Charge transfer with five strictly correlated electrons on 9 sites of a square lattice

A finite lattice model has five electrons, at most one per site. The sites are A (1,0), B (0,1), C (1,1), D (0,2), E (1,2), F (2,2), G (0,3), H (1,3), J (2,3):

    A
  B C
  D E F
  G H J

The screened pair energy 200 exp(−r/2)/r is rounded to w = 121, 70, 37, 29, 17, 15, 13 at squared distances r² = 1, 2, 4, 5, 8, 9, 10. For 0 ≤ x ≤ 0.6 the mean occupations are ρ = A x, B 0.4 + x, C 0.9 − x, D 0.9 − x, E 1 − x, F 0.6, G 0.4, H 0.6, J 0.2 + x. A plan is a mixture of configurations (lists of occupied sites) with these means, and V(x) is the least mean repulsion of any plan.

The pair energies are
   B   C   D   E   F   G   H   J
A 70 121  29  37  29  13  15  13
B    121 121  70  29  37  29  17
C         70 121  70  29  37  29
D            121  37 121  70  29
E                121  70 121  70
F                     29  70 121
G                        121  37
H                            121

Lower bounds. For a potential u on the sites, let c be the least of repulsion minus summed u over the 126 configurations. Averaging over a plan gives V(x) ≥ c + Σ u_i ρ_i(x), a line of slope u_A + u_B + u_J − u_C − u_D − u_E. Each u below is optimal at the stated x, and a configuration that attains c is in brackets.
1. At x = 0, u = (0, 149, 198, 245, 333, 106, 106, 155, 14) has c = 683 − 882 = −199 (ABDEH) and Σuρ = 993.1 − 613x, so V ≥ 794.1 − 613x.
2. At x = 0.6, u = (0, 145, 155, 155, 241, 167, 73, 202, 145) has c = 499 − 669 = −170 (ABDFH) and Σuρ = 857.6 − 261x, so V ≥ 687.6 − 261x.
3. Lines 1 and 2 cross at x ≈ 0.30, where u = (0, 139, 167, 198, 302, 167, 106, 235, 139) has c = 591 − 843 = −252 (ABEFH) and Σuρ = 997.5 − 389x, so V ≥ 745.5 − 389x.
4. Lines 1 and 3 cross at x ≈ 0.22, where u = (0, 139, 188, 235, 323, 188, 139, 231, 139) has c = 650 − 977 = −327 (ADEFH) and Σuρ = 1094.1 − 468x, so V ≥ 767.1 − 468x.
5. Lines 2 and 3 cross at x ≈ 0.45, where u = (0, 139, 155, 149, 241, 167, 67, 196, 139) has c = 499 − 651 = −152 (ABDFH) and Σuρ = 842.6 − 267x, so V ≥ 690.6 − 267x.
6. Lines 1 and 4 cross at x ≈ 0.19, where u = (0, 139, 188, 235, 323, 106, 120, 169, 14) has c = 683 − 866 = −183 (ABDEH) and Σuρ = 975.1 − 593x, so V ≥ 792.1 − 593x.
7. Lines 3 and 4 cross at x ≈ 0.27, where u = (0, 139, 167, 235, 302, 167, 139, 231, 139) has c = 434 − 719 = −285 (ABEGJ) and Σuρ = 1041.6 − 426x, so V ≥ 756.6 − 426x.

Upper bounds. At both ends, and wherever the highest line changes, a plan attains it:
x = 0: 0.3 CDEFH + 0.2 BCDEH + 0.2 CDEFG + 0.1 BCEGJ + 0.1 BDEFH + 0.1 CDEGJ costs 0.3·838 + 0.2·881 + 0.2·789 + 0.1·601 + 0.1·789 + 0.1·697 = 794.1.
Lines 1 and 6, x = 2/20 = 0.1: 0.3 CDEFH + 0.2 BCEGJ + 0.1 ABDEH + 0.1 BCDFH + 0.1 BDEFH + 0.1 CDEFG + 0.1 CDEGJ costs 0.3·838 + 0.2·601 + 0.1·683 + 0.1·654 + 0.1·789 + 0.1·789 + 0.1·697 = 732.8.
Lines 6 and 4, x = 25/125 = 0.2: 0.3 BCEGJ + 0.2 ADEFH + 0.2 BCDFH + 0.1 BDEFH + 0.1 CDEFH + 0.1 CDEGJ costs 0.3·601 + 0.2·650 + 0.2·654 + 0.1·789 + 0.1·838 + 0.1·697 = 673.5.
Lines 4 and 7, x = 10.5/42 = 0.25: 0.3 BCEGJ + 0.25 ADEFH + 0.25 BCDFH + 0.05 BDEFH + 0.05 BEFGJ + 0.05 CDEGJ + 0.05 CDEHJ costs 0.3·601 + 0.25·650 + 0.25·654 + 0.05·789 + 0.05·601 + 0.05·697 + 0.05·789 = 650.1.
Lines 7 and 3, x = 11.1/37 = 0.3: 0.3 BCDFH + 0.2 ADEFH + 0.2 BCEGJ + 0.1 ABEGJ + 0.1 BEFGJ + 0.1 CDEHJ costs 0.3·654 + 0.2·650 + 0.2·601 + 0.1·434 + 0.1·601 + 0.1·789 = 628.8.
Lines 3 and 5, x = 54.9/122 = 0.45: 0.3 ABEGJ + 0.3 BCDFH + 0.15 CDFHJ + 0.1 ABEHJ + 0.1 BEFGJ + 0.05 ABEFH costs 0.3·434 + 0.3·654 + 0.15·654 + 0.1·563 + 0.1·601 + 0.05·591 = 570.45.
Lines 5 and 2, x = 3/6 = 0.5: 0.3 ABEGJ + 0.2 BCDFH + 0.1 ABDFH + 0.1 ABEHJ + 0.1 BCFHJ + 0.1 BEFGJ + 0.1 CDFHJ costs 0.3·434 + 0.2·654 + 0.1·499 + 0.1·563 + 0.1·644 + 0.1·601 + 0.1·654 = 557.1.
x = 0.6: 0.4 ABEGJ + 0.3 BCFHJ + 0.2 ABDFH + 0.1 BDFHJ costs 0.4·434 + 0.3·644 + 0.2·499 + 0.1·644 = 531.
Mixing neighbouring plans attains it in between, so V is exact throughout. Its greatest sag below its end-to-end chord is 34.38, and relative to that the largest gap was 56% with 2 lines, 13% with 3, 5.0% with 4 or 5 and 2.9% with 6.

At a kink two potentials are optimal, so their difference stops a combination of counts n from fluctuating:
x | slope | in every optimal plan
0.1 | −613 → −593 | 12n(GH) + 5n(AFJ) = 17
0.2 | −593 → −468 | 125n(J) + 82n(F) + 62n(H) + 19n(G) = 144, and also n(FJ) = 1
0.25 | −468 → −426 | n(CEF) = 2
0.3 | −426 → −389 | 4n(H) − 33n(G) − 37n(D) = −33, and also n(DG) = 1
0.45 | −389 → −267 | 61n(E) + 49n(D) + 39n(GH) + 12n(C) = 100, and also n(CE) = 1
0.5 | −267 → −261 | n(ACEF) = 2
For any bias b between −593 and −468, V(x) − bx is least at x = 0.2.